What an optimal T2′ certificate looks like

Example 1: oxazole, in the valence orbitals of 6-31G

Oxazole (C₃H₃NO, SMILES c1cocn1, with its heavy atoms numbered from the left). Its nuclei are fixed at these points, in Å:
C1 −0.664 −0.941 0
C2 0.694 −0.884 0
O 1.053 0.417 0
C4 −0.103 1.087 0
N −1.151 0.334 0
H6 −1.316 −1.788 0
H7 1.467 −1.624 0
H8 −0.088 2.159 0
We keep 26 electrons in 23 localized RHF/6-31G valence orbitals, freeze 10 core electrons and leave out everything beyond the span of the intrinsic atomic orbitals (built on a minimal ANO-RCC basis). Filled in Hartree–Fock: 1 = σ(C1–C2), 2 = π(C1–C2), 3 = σ(C1–N), 4 = σ(C1–H6), 5 = σ(C2–O), 6 = σ(C2–H7), 7 = sp(O), 8 = p(O), 9 = σ(O–C4), 10 = σ(C4–N), 11 = π(C4–N), 12 = σ(C4–H8), 13 = sp(N). Empty: 14 = σ*(C1–C2), 15 = π*(C1–C2), 16 = σ*(C1–N), 17 = σ*(C1–H6), 18 = σ*(C2–O), 19 = σ*(C2–H7), 20 = σ*(O–C4), 21 = σ*(C4–N), 22 = π*(C4–N), 23 = σ*(C4–H8).

H is the Hamiltonian in these orbitals, defined by its integrals rounded to doubles, and E₀ is its lowest singlet energy, in this finite basis and not the continuum. Energies are in millihartree, measured from the Hartree–Fock energy, rounded to −244.49867 hartree. Hartree–Fock means the solution that our iterations reach, which need not be the lowest. Bounds are proved, rounding errors included, and other numbers are only computed. The bounds are rounded outwards, and the windows between them come from the printed numbers. A solve can stop short of its optimum, usually by under 0.1 millihartree, so two solves of the same program can differ slightly.

A lower bound L comes from a semidefinite program that writes H − L as a sum of squares, plus terms that vanish at this electron number and spin. The P, Q and G conditions supply the squares O†O in which O is a sum of terms a_p a_q (P), of terms a†_p a†_q (Q), or of terms a†_p a_q and a constant (G). The T2′ condition supplies (C + u)†(C + u) + (C + v)(C + v)†, whose three-body parts cancel. Here C is a sum of cubic terms a†_p a_q a_r, and u and v are sums of single annihilators. We use the doublet part of T2′, in which C has spin ½ and is a sum of terms E_pq a_r, where E_pq = a†_p↑ a_q↑ + a†_p↓ a_q↓. The dual program minimizes the energy over one- and two-electron density matrices that give the vanishing terms a zero mean and no allowed square a negative one. No real state need have these relaxed density matrices. A square's mean is a quadratic form in its coefficients, so each condition says that this form's matrix has no negative eigenvalue. To write it, we normal-order the terms with respect to Hartree–Fock, and count distinct products of spin-orbital operators as orthonormal.

An upper bound comes from a trial state, for which we try two or more choices of orbitals and starting point, suggested by a rough solve with T2′, and keep the most promising. Apart from the bound, we compute the state's second-order perturbation correction, from a random sample of its terms if there are too many to sum. After the rough solve, each solve starts near the trial state's density matrices or from an earlier solution, so a relaxed value that hardly affects the lower bound can stay too close to the trial state's.

A selected-CI trial state of about 1 million determinants in localized orbitals gives E₀ ≤ −313.1, and second-order perturbation theory would lower its energy by 2.2. P, Q and G give E₀ ≥ −434.9, so the window between the bounds is 121.8 wide. Adding T2′ gives E₀ ≥ −319.9, a window of 6.8.

Where the energy is. The pair energy of two occupied orbitals is the mean of the terms of H that move an electron from each into the empty orbitals.
pair (a selection) | in the trial state | relaxed, with P, Q and G | relaxed, with T2′ too
1,2: σ(C1–C2), π(C1–C2) | −16.1 | −20.0 | −16.4
2,2: π(C1–C2), π(C1–C2) | −18.2 | −21.8 | −18.3
3,3: σ(C1–N), σ(C1–N) | −12.2 | −16.4 | −12.3
4,4: σ(C1–H6), σ(C1–H6) | −14.6 | −19.4 | −14.8
5,5: σ(C2–O), σ(C2–O) | −13.0 | −16.1 | −13.2
6,6: σ(C2–H7), σ(C2–H7) | −14.8 | −19.6 | −15.0
9,9: σ(O–C4), σ(O–C4) | −12.3 | −15.8 | −12.5
10,11: σ(C4–N), π(C4–N) | −18.1 | −21.0 | −18.3
12,12: σ(C4–H8), σ(C4–H8) | −14.9 | −19.7 | −15.1

Where the slack is. The certificate isn't unique, since a conserved quantity such as N̂ times an annihilator can be moved between C and u and v. We move all of those out of C, which makes its coefficients traceless. A block's weight is the sum of its squared coefficients, its rank counts its orthogonal squares that weigh over 1 millihartree, and its slack is the mean of its squares in the trial state. The slacks add up to the window, apart from rounding. A spin multiplet of squares counts once in the rank, and in full in the weight. With T2′, the ranks can depend on how many squares our solver starts with, and need not be what the optimum requires. With P, Q and G alone:
block | rank | weight | slack
singlet P | 35 | 1300 | 3.99
triplet P | 11 | 1600 | 2.70
singlet Q | 76 | 5700 | 12.13
triplet Q | 38 | 7200 | 10.99
singlet G | 142 | 25000 | 71.17
triplet G | 76 | 8400 | 20.73
With T2′:
block | rank | weight | slack
singlet P | 5 | 670 | 0.06
triplet P | 0 | under 1 | 0.00
singlet Q | 21 | 2900 | 0.19
triplet Q | 5 | 330 | 0.01
singlet G | 11 | 2400 | 1.10
triplet G | 3 | 20 | 0.00
T2′ | 23 | 25000 | 5.34

Dressed annihilators. The Hartree–Fock state is annihilated by a_s if s is empty and by a†_s if s is filled. So call a_s the leading term of s, in u if s is empty and in v if it is filled. Let Z be the Gram matrix of the T2′ squares' coefficients, shared equally between the two spins, and let W be its block on the leading terms. Column s of Z W⁻¹ defines a square τ_s with the coefficient 1 on the leading term of s and 0 on the other leading terms. With no repulsion, W could be f − μ on the empty orbitals and μ − f on the filled ones, for the Fock matrix f and a Fermi level μ. The table compares them. It then gives, in thousandths, the trial state's mean of the leading term's square alone (n_s or 1 − n_s, for one spin), its mean of τ_s, and the mean of τ_s at the relaxed density matrices of P, Q and G, where a negative value is a violation. We start the solver with each W_ss near |f_ss − μ|. We stop it once the bound has settled, so a W_ss that hardly affects the bound can still be well off its optimal value.
orbital | f_ss | W_ss | leading term alone | τ_s | τ_s, relaxed
1 σ(C1–C2) | −900 | 525 | 10.1 | 0.25 | −7.0
2 π(C1–C2) | −413 | 124 | 33.9 | 0.96 | −13.0
3 σ(C1–N) | −932 | 550 | 11.9 | 0.27 | −7.1
4 σ(C1–H6) | −724 | 408 | 10.6 | 0.19 | −6.1
5 σ(C2–O) | −1080 | 683 | 12.1 | 0.24 | −5.1
6 σ(C2–H7) | −748 | 433 | 10.7 | 0.19 | −6.3
7 sp(O) | −788 | 417 | 3.0 | 0.19 | −1.5
8 p(O) | −605 | 250 | 13.1 | 0.49 | −7.0
9 σ(O–C4) | −1108 | 703 | 11.3 | 0.23 | −4.9
10 σ(C4–N) | −1038 | 641 | 10.3 | 0.21 | −5.0
11 π(C4–N) | −484 | 175 | 30.9 | 0.79 | −10.8
12 σ(C4–H8) | −760 | 438 | 10.8 | 0.19 | −6.4
13 sp(N) | −545 | 183 | 5.9 | 0.41 | −3.0
14 σ*(C1–C2) | 813 | 685 | 10.9 | 0.24 | −8.1
15 π*(C1–C2) | 248 | 198 | 38.2 | 1.15 | −14.1
16 σ*(C1–N) | 709 | 568 | 12.7 | 0.29 | −8.7
17 σ*(C1–H6) | 660 | 574 | 10.2 | 0.15 | −4.7
18 σ*(C2–O) | 583 | 444 | 14.3 | 0.35 | −8.2
19 σ*(C2–H7) | 639 | 552 | 10.2 | 0.16 | −4.8
20 σ*(O–C4) | 595 | 465 | 15.2 | 0.37 | −10.0
21 σ*(C4–N) | 804 | 665 | 11.9 | 0.25 | −8.4
22 π*(C4–N) | 229 | 177 | 40.8 | 1.26 | −12.6
23 σ*(C4–H8) | 630 | 548 | 10.2 | 0.16 | −5.0

Off the diagonal:
orbitals (a selection) | f_st | W_st
5,9 (occupied) | −260 | 227
3,10 (occupied) | −223 | 197
7,9 (occupied) | −204 | 192
1,3 (occupied) | −140 | 121
14,19 (empty) | 104 | 86
16,18 (empty) | −101 | −88
14,17 (empty) | −90 | −76
17,18 (empty) | 84 | 75

Double excitations. If the state has the amplitude t on the excitation i↑ j↓ → a↑ b↓, then to first order τ_a needs the term −t E_bj a_i and τ_i the term t E_jb a_a, in order to vanish on it. First-order perturbation theory with the diagonal of f gives t = −(ai|bj)/Δ, where Δ = f_aa + f_bb − f_ii − f_jj. The trial state's counterpart is ⟨a†_a↑ a†_b↓ a_j↓ a_i↑⟩.
i,j → a,b (a selection) | (ai|bj) | Δ | first-order t | trial state | coefficient in τ_a | in τ_i
1,1 → 14,14: σ(C1–C2), σ(C1–C2) → σ*(C1–C2), σ*(C1–C2) | 147 | 3426 | −0.043 | −0.055 | 0.050 | −0.056
1,2 → 14,15: σ(C1–C2), π(C1–C2) → σ*(C1–C2), π*(C1–C2) | 104 | 2374 | −0.044 | −0.049 | 0.047 | −0.053
2,1 → 14,15: π(C1–C2), σ(C1–C2) → σ*(C1–C2), π*(C1–C2) | 24 | 2374 | −0.010 | −0.021 | 0.015 | −0.022
2,2 → 15,15: π(C1–C2), π(C1–C2) → π*(C1–C2), π*(C1–C2) | 124 | 1322 | −0.094 | −0.134 | 0.119 | −0.143
2,11 → 22,22: π(C1–C2), π(C4–N) → π*(C4–N), π*(C4–N) | −12 | 1355 | 0.009 | 0.026 | −0.030 | 0.031
3,3 → 16,16: σ(C1–N), σ(C1–N) → σ*(C1–N), σ*(C1–N) | 169 | 3282 | −0.051 | −0.068 | 0.062 | −0.067
3,11 → 16,22: σ(C1–N), π(C4–N) → σ*(C1–N), π*(C4–N) | 57 | 2354 | −0.024 | −0.026 | 0.023 | −0.027
4,4 → 17,17: σ(C1–H6), σ(C1–H6) → σ*(C1–H6), σ*(C1–H6) | 159 | 2768 | −0.057 | −0.085 | 0.069 | −0.066
5,5 → 18,18: σ(C2–O), σ(C2–O) → σ*(C2–O), σ*(C2–O) | 178 | 3326 | −0.054 | −0.069 | 0.058 | −0.075
5,8 → 18,22: σ(C2–O), p(O) → σ*(C2–O), π*(C4–N) | 51 | 2497 | −0.020 | −0.024 | 0.018 | −0.026
5,9 → 18,20: σ(C2–O), σ(O–C4) → σ*(C2–O), σ*(O–C4) | −71 | 3366 | 0.021 | 0.023 | −0.020 | 0.026
8,5 → 15,18: p(O), σ(C2–O) → π*(C1–C2), σ*(C2–O) | −60 | 2516 | 0.024 | 0.027 | −0.025 | 0.031
8,8 → 15,22: p(O), p(O) → π*(C1–C2), π*(C4–N) | −31 | 1687 | 0.018 | 0.022 | −0.012 | 0.024
8,8 → 22,22: p(O), p(O) → π*(C4–N), π*(C4–N) | 57 | 1668 | −0.034 | −0.037 | 0.030 | −0.040
9,8 → 20,22: σ(O–C4), p(O) → σ*(O–C4), π*(C4–N) | −75 | 2537 | 0.030 | 0.034 | −0.026 | 0.040
9,9 → 20,20: σ(O–C4), σ(O–C4) → σ*(O–C4), σ*(O–C4) | 176 | 3406 | −0.052 | −0.066 | 0.051 | −0.075
10,10 → 21,21: σ(C4–N), σ(C4–N) → σ*(C4–N), σ*(C4–N) | 166 | 3684 | −0.045 | −0.057 | 0.050 | −0.060
11,2 → 15,22: π(C4–N), π(C1–C2) → π*(C1–C2), π*(C4–N) | 20 | 1374 | −0.015 | −0.031 | 0.025 | −0.031
11,3 → 15,16: π(C4–N), σ(C1–N) → π*(C1–C2), σ*(C1–N) | 48 | 2373 | −0.020 | −0.021 | 0.022 | −0.023
11,11 → 22,22: π(C4–N), π(C4–N) → π*(C4–N), π*(C4–N) | 133 | 1426 | −0.093 | −0.125 | 0.112 | −0.134
12,12 → 23,23: σ(C4–H8), σ(C4–H8) → σ*(C4–H8), σ*(C4–H8) | 159 | 2780 | −0.057 | −0.085 | 0.068 | −0.068
13,13 → 22,22: sp(N), sp(N) → π*(C4–N), π*(C4–N) | 35 | 1548 | −0.023 | −0.025 | 0.022 | −0.025

Other terms. These are the largest coefficients of E_pq a_r in some of the τ_s. Before each we give the integral (sr|pq), to which its product with a†_s contributes.

τ_2, led by π(C1–C2):
p,q,r | (sr|pq) | coefficient
6,6,15: σ(C2–H7), σ(C2–H7), π*(C1–C2) | −116 | 0.18
19,19,15: σ*(C2–H7), σ*(C2–H7), π*(C1–C2) | −110 | 0.18
4,4,15: σ(C1–H6), σ(C1–H6), π*(C1–C2) | 113 | −0.17
17,17,15: σ*(C1–H6), σ*(C1–H6), π*(C1–C2) | 108 | −0.17
18,18,15: σ*(C2–O), σ*(C2–O), π*(C1–C2) | −106 | 0.16
5,5,15: σ(C2–O), σ(C2–O), π*(C1–C2) | −91 | 0.14
2,15,15: π(C1–C2), π*(C1–C2), π*(C1–C2) | 124 | −0.14
12,12,22: σ(C4–H8), σ(C4–H8), π*(C4–N) | −57 | 0.13

τ_11, led by π(C4–N):
p,q,r | (sr|pq) | coefficient
12,12,22: σ(C4–H8), σ(C4–H8), π*(C4–N) | 103 | −0.17
23,23,22: σ*(C4–H8), σ*(C4–H8), π*(C4–N) | 95 | −0.16
13,13,22: sp(N), sp(N), π*(C4–N) | −150 | 0.16
16,16,22: σ*(C1–N), σ*(C1–N), π*(C4–N) | −117 | 0.14
3,3,22: σ(C1–N), σ(C1–N), π*(C4–N) | −123 | 0.14
11,22,22: π(C4–N), π*(C4–N), π*(C4–N) | 133 | −0.13
20,20,22: σ*(O–C4), σ*(O–C4), π*(C4–N) | 92 | −0.13
9,9,22: σ(O–C4), σ(O–C4), π*(C4–N) | 88 | −0.13

τ_20, led by σ*(O–C4):
p,q,r | (sr|pq) | coefficient
9,9,20: σ(O–C4), σ(O–C4), σ*(O–C4) | 712 | 0.13
13,13,13: sp(N), sp(N), sp(N) | −69 | −0.08
8,8,9: p(O), p(O), σ(O–C4) | 143 | 0.07
5,5,9: σ(C2–O), σ(C2–O), σ(O–C4) | 141 | 0.07
20,20,20: σ*(O–C4), σ*(O–C4), σ*(O–C4) | 675 | 0.06
7,7,9: sp(O), sp(O), σ(O–C4) | 170 | 0.06
7,7,20: sp(O), sp(O), σ*(O–C4) | 529 | 0.06
10,10,9: σ(C4–N), σ(C4–N), σ(O–C4) | −89 | −0.05

How the squares rebuild H. The term a†_s↑ a†_p↓ a_q↓ a_r↑ has the coefficient (sr|pq) in H. The T2′ squares supply it through products of a cubic term with a single operator from u or v, which can carry any of the four indices, and through products of two cubic terms. Up to rounding, the parts in each row add up to the integral.
integral (a selection) | value | single s | single r | single p | single q | two cubic terms | P | Q and G
(1,2|14,15) | 43 | 8 | 3 | 16 | 11 | 4 | 0 | 0
(5,18|5,18) | 178 | 46 | 26 | 46 | 26 | −4 | 1 | 37
(7,8|7,8) | 75 | 0 | 0 | 0 | 0 | −1 | 0 | 75
(9,20|9,20) | 176 | 47 | 24 | 47 | 24 | −4 | 1 | 37
(10,11|10,11) | 61 | 5 | 3 | 5 | 3 | 5 | 0 | 40
(10,11|21,22) | 43 | 7 | 4 | 17 | 11 | 4 | 0 | 1
(10,21|15,22) | −38 | −11 | −12 | −1 | −2 | −2 | 0 | −10
(11,13|22,13) | −35 | 1 | −6 | −9 | −6 | 1 | 0 | −16
(11,22|15,22) | −42 | −9 | −11 | −1 | −7 | −7 | 0 | −8
(14,15|14,15) | 37 | 8 | 3 | 8 | 3 | 2 | 13 | 1
(21,22|21,22) | 38 | 12 | 3 | 12 | 3 | 2 | 6 | 1

Example 2: methyl vinyl ether with its C3–C4 bond stretched to 2.00 Å, in 6-31G

The definitions and methods carry over from above, with every symbol now referring to this example.

Methyl vinyl ether (C₃H₆O, SMILES COC=C, with its heavy atoms numbered from the left), with its C3–C4 bond stretched from 1.32 to 2.00 Å. Its nuclei are fixed at these points, in Å:
C1 −0.162 1.876 0
O 0.443 0.606 0
C3 −0.409 −0.454 0
C4 0.238 −2.346 0
H5 0.649 2.602 0
H6 −0.78 2.025 −0.892
H7 −0.78 2.025 0.892
H8 −1.467 −0.211 0
H9 −0.455 −3.165 0
H10 1.288 −2.575 0
We keep 24 electrons in 44 delocalized RHF/6-31G orbitals, and freeze 8 core electrons. They are named by their main parts. Filled in Hartree–Fock: 1 = σ(C1–O) + sp(O) + σ(O–C3), 2 = σ(C1–O) + σ(C1–H5) + σ(C1–H6) + σ(C1–H7) − σ(O–C3) − σ(C3–C4) − σ(C3–H8), 3 = σ(C1–H6) + σ(C1–H7) − sp(O) + σ(C3–C4) + σ(C3–H8) + σ(C4–H9) + σ(C4–H10), 4 = sp(O) − σ(C3–H8) + σ(C4–H9) + σ(C4–H10), 5 = σ(C1–O) − σ(C1–H5) − σ(C1–H6) − σ(C1–H7) − σ(O–C3) + σ(C3–H8), 6 = σ(C1–H6) − σ(C1–H7) − pz(O), 7 = σ(C1–H5) + sp(O) + σ(C3–C4) + σ(C3–H8), 8 = σ(C4–H9) − σ(C4–H10), 9 = σ(C1–H5) − σ(C1–H6) − σ(C1–H7) − sp(O) + σ(O–C3) − σ(C3–C4), 10 = σ(C1–H6) − σ(C1–H7) + pz(O), 11 = σ(C3–C4) − σ(C3–H8), 12 = πz(C3–C4). Empty: 13 = πz*(C3–C4), 14 = σ*(C3–C4), 15 = σ*(C1–O) − σ*(O–C3), 16 = σ*(C1–O) − σ*(C1–H5) + σ*(C1–H6) + σ*(C1–H7) + σ*(O–C3) − σ*(C3–H8), 17 = σ*(C1–H5) + σ*(C1–H6) + σ*(C1–H7) − σ*(O–C3) + σ*(C3–H8), 18 = σ*(C1–H6) − σ*(C1–H7), 19 = σ*(C1–H5) − σ*(C3–H8), 20 = σ*(C3–C4) + σ*(C4–H9) + σ*(C4–H10), 21 = σ*(C1–O) + σ*(C1–H5) − σ*(C1–H6) − σ*(C1–H7) + σ*(O–C3) + σ*(C3–H8) + σ*(C4–H9) − σ*(C4–H10), 22 = σ*(O–C3) + σ*(C3–H8) − σ*(C4–H9) + σ*(C4–H10). Outer (empty, and beyond the valence shells): 23–26 = s, px, py, pz on C1; 27–30 = s, px, py, pz on O; 31–34 = s, px, py, pz on C3; 35–38 = s, px, py, pz on C4; 39 = s on H5; 40 = s on H6; 41 = s on H7; 42 = s on H8; 43 = s on H9; 44 = s on H10.

Energies are in millihartree, measured from the Hartree–Fock energy, rounded to −191.61115 hartree.

A selected-CI trial state of about 1 million determinants in localized orbitals gives E₀ ≤ −487.5, and second-order perturbation theory would lower its energy by 19.2. P, Q and G give E₀ ≥ −661.9, so the window between the bounds is 174.4 wide. Adding T2′ gives E₀ ≥ −515.2, a window of 27.7.

Where the energy is.
pair (a selection) | in the trial state | relaxed, with P, Q and G | relaxed, with T2′ too
4,8 | −10.6 | −15.0 | −11.4
6,10 | −10.9 | −15.5 | −11.7
8,8 | −12.9 | −16.8 | −13.8
11,11 | −15.3 | −19.4 | −16.4
11,12 | −25.9 | −32.9 | −26.9
12,12 | −38.6 | −39.7 | −38.8

Where the slack is. With P, Q and G alone:
block | rank | weight | slack
singlet P | 489 | 25000 | 16.42
triplet P | 370 | 43000 | 11.46
singlet Q | 36 | 3100 | 11.57
triplet Q | 8 | 1100 | 3.38
singlet G | 364 | 52000 | 101.81
triplet G | 208 | 24000 | 29.65
With T2′:
block | rank | weight | slack
singlet P | 148 | 10000 | 0.45
triplet P | 114 | 6800 | 0.02
singlet Q | 7 | 680 | 0.23
triplet Q | 0 | under 1 | 0.00
singlet G | 31 | 4500 | 3.65
triplet G | 11 | 170 | 0.00
T2′ | 48 | 66000 | 23.29

Dressed annihilators.
orbital (a selection) | f_ss | W_ss | leading term alone | τ_s | τ_s, relaxed
1 | −1452 | 1012 | 7.3 | 0.44 | −5.4
2 | −1002 | 655 | 11.5 | 0.81 | −8.9
3 | −882 | 541 | 13.8 | 0.84 | −11.4
4 | −832 | 505 | 12.1 | 0.86 | −11.0
5 | −695 | 381 | 16.9 | 1.34 | −13.6
6 | −674 | 347 | 12.6 | 1.05 | −10.5
7 | −652 | 342 | 15.5 | 1.16 | −10.6
8 | −549 | 278 | 14.4 | 1.01 | −7.9
9 | −532 | 225 | 16.4 | 1.59 | −9.0
10 | −513 | 198 | 17.2 | 2.01 | −12.9
11 | −446 | 178 | 49.1 | 2.90 | −21.7
12 | −246 | 26 | 175.2 | 10.90 | 1.0
13 | 113 | 60 | 173.8 | 5.94 | −35.5
14 | 239 | 126 | 52.2 | 3.22 | −11.5
15 | 437 | 292 | 13.7 | 1.26 | −7.0
16 | 535 | 401 | 13.0 | 0.92 | −7.0
17 | 565 | 451 | 10.8 | 0.65 | −4.2
18 | 606 | 485 | 11.4 | 0.90 | −4.8
19 | 606 | 478 | 10.6 | 0.67 | −4.0
20 | 641 | 474 | 11.1 | 0.58 | −4.8
21 | 662 | 492 | 11.8 | 0.74 | −5.8
22 | 764 | 572 | 10.2 | 0.53 | −4.0
23 | 1290 | 1154 | 0.6 | 0.13 | −0.2
24 | 764 | 668 | 1.6 | 0.31 | −0.7
27 | 1937 | 1731 | 2.4 | 0.22 | −0.9
28 | 1359 | 1168 | 4.6 | 0.33 | −1.0
39 | 861 | 753 | 1.0 | 0.14 | 0.1

Off the diagonal:
orbitals (a selection) | f_st | W_st
19,39 (empty) | 323 | 274
20,43 (empty) | 278 | 235
18,41 (empty) | −266 | −224
22,43 (empty) | −260 | −213

Double excitations.
i,j → a,b (a selection) | (ai|bj) | Δ | first-order t | trial state | coefficient in τ_a | in τ_i
3,11 → 14,14 | 36 | 1806 | −0.020 | −0.031 | 0.020 | −0.025
3,12 → 13,14 | 17 | 1480 | −0.011 | −0.031 | 0.024 | −0.025
3,12 → 14,13 | 34 | 1480 | −0.023 | −0.028 | 0.013 | −0.022
5,5 → 15,15 | 59 | 2264 | −0.026 | −0.030 | 0.033 | −0.032
6,6 → 18,18 | 70 | 2560 | −0.027 | −0.033 | 0.030 | −0.031
7,7 → 19,19 | 60 | 2516 | −0.024 | −0.030 | 0.029 | −0.025
8,8 → 20,20 | 61 | 2380 | −0.026 | −0.032 | 0.029 | −0.028
8,8 → 22,22 | 86 | 2626 | −0.033 | −0.041 | 0.038 | −0.028
10,6 → 18,18 | 53 | 2399 | −0.022 | −0.029 | 0.027 | −0.024
10,10 → 18,18 | 62 | 2238 | −0.028 | −0.034 | 0.035 | −0.029
10,12 → 13,13 | 18 | 985 | −0.018 | −0.026 | 0.016 | −0.033
11,11 → 14,14 | 100 | 1370 | −0.073 | −0.097 | 0.112 | −0.108
11,12 → 13,14 | 11 | 1044 | −0.011 | −0.053 | 0.035 | −0.031
12,11 → 13,14 | 88 | 1044 | −0.084 | −0.083 | 0.097 | −0.112
12,12 → 13,13 | 123 | 718 | −0.171 | −0.288 | 0.198 | −0.283
12,12 → 13,34 | 3 | 1391 | −0.002 | −0.027 | −0.015 | −0.057
12,12 → 14,14 | 26 | 970 | −0.027 | −0.027 | 0.078 | −0.037

Other terms.

τ_5:
p,q,r | (sr|pq) | coefficient
25,25,15 | 59 | −0.09
18,18,15 | 64 | −0.08
23,23,15 | 45 | −0.07
24,24,15 | 47 | −0.07
26,26,15 | 42 | −0.06
17,17,15 | 43 | −0.06
42,42,16 | 44 | −0.06
42,42,3 | 79 | −0.06

τ_7:
p,q,r | (sr|pq) | coefficient
39,39,9 | 108 | −0.09
39,39,7 | 313 | −0.09
39,39,19 | −64 | 0.09
39,19,39 | −39 | 0.09
28,28,9 | −111 | 0.07
39,39,2 | 83 | −0.07
19,19,9 | 76 | −0.06
39,19,19 | −15 | 0.05

τ_11:
p,q,r | (sr|pq) | coefficient
38,38,14 | −87 | 0.16
37,37,14 | −81 | 0.15
8,8,14 | −94 | 0.14
43,43,14 | −56 | 0.13
44,44,14 | −55 | 0.13
20,20,14 | −77 | 0.13
35,35,14 | −71 | 0.13
13,12,14 | 88 | −0.12

τ_14:
p,q,r | (sr|pq) | coefficient
8,8,11 | −94 | −0.17
20,20,11 | −77 | −0.14
43,43,11 | −56 | −0.13
12,13,11 | 88 | 0.13
44,44,11 | −55 | −0.13
38,38,11 | −87 | −0.13
35,35,11 | −71 | −0.12
37,37,11 | −81 | −0.12

How the squares rebuild H.
integral (a selection) | value | single s | single r | single p | single q | two cubic terms | P | Q and G
(3,4|11,14) | −81 | −11 | −2 | −20 | −10 | −23 | 0 | −15
(3,4|12,13) | −102 | −18 | −3 | −11 | −15 | −40 | 0 | −15
(3,4|21,22) | −101 | −16 | −11 | −6 | −9 | −48 | 0 | −11
(6,10|6,10) | 158 | 22 | 8 | 22 | 8 | 49 | 1 | 47
(6,10|16,17) | 64 | 12 | 4 | 7 | 9 | 28 | 0 | 4
(7,9|7,9) | 128 | 21 | 12 | 21 | 12 | 38 | 1 | 21
(11,14|11,14) | 100 | 21 | 14 | 21 | 14 | 11 | 2 | 17
(12,13|12,13) | 123 | 13 | 12 | 13 | 12 | 54 | 1 | 19
(12,13|21,22) | 89 | 9 | 12 | 3 | 10 | 41 | 0 | 14
(12,13|38,13) | −58 | −5 | −2 | −18 | −6 | −15 | 0 | −13
(17,18|17,18) | 82 | 5 | 4 | 5 | 4 | 16 | 46 | 1
(21,22|21,22) | 108 | 5 | 5 | 5 | 5 | 51 | 26 | 11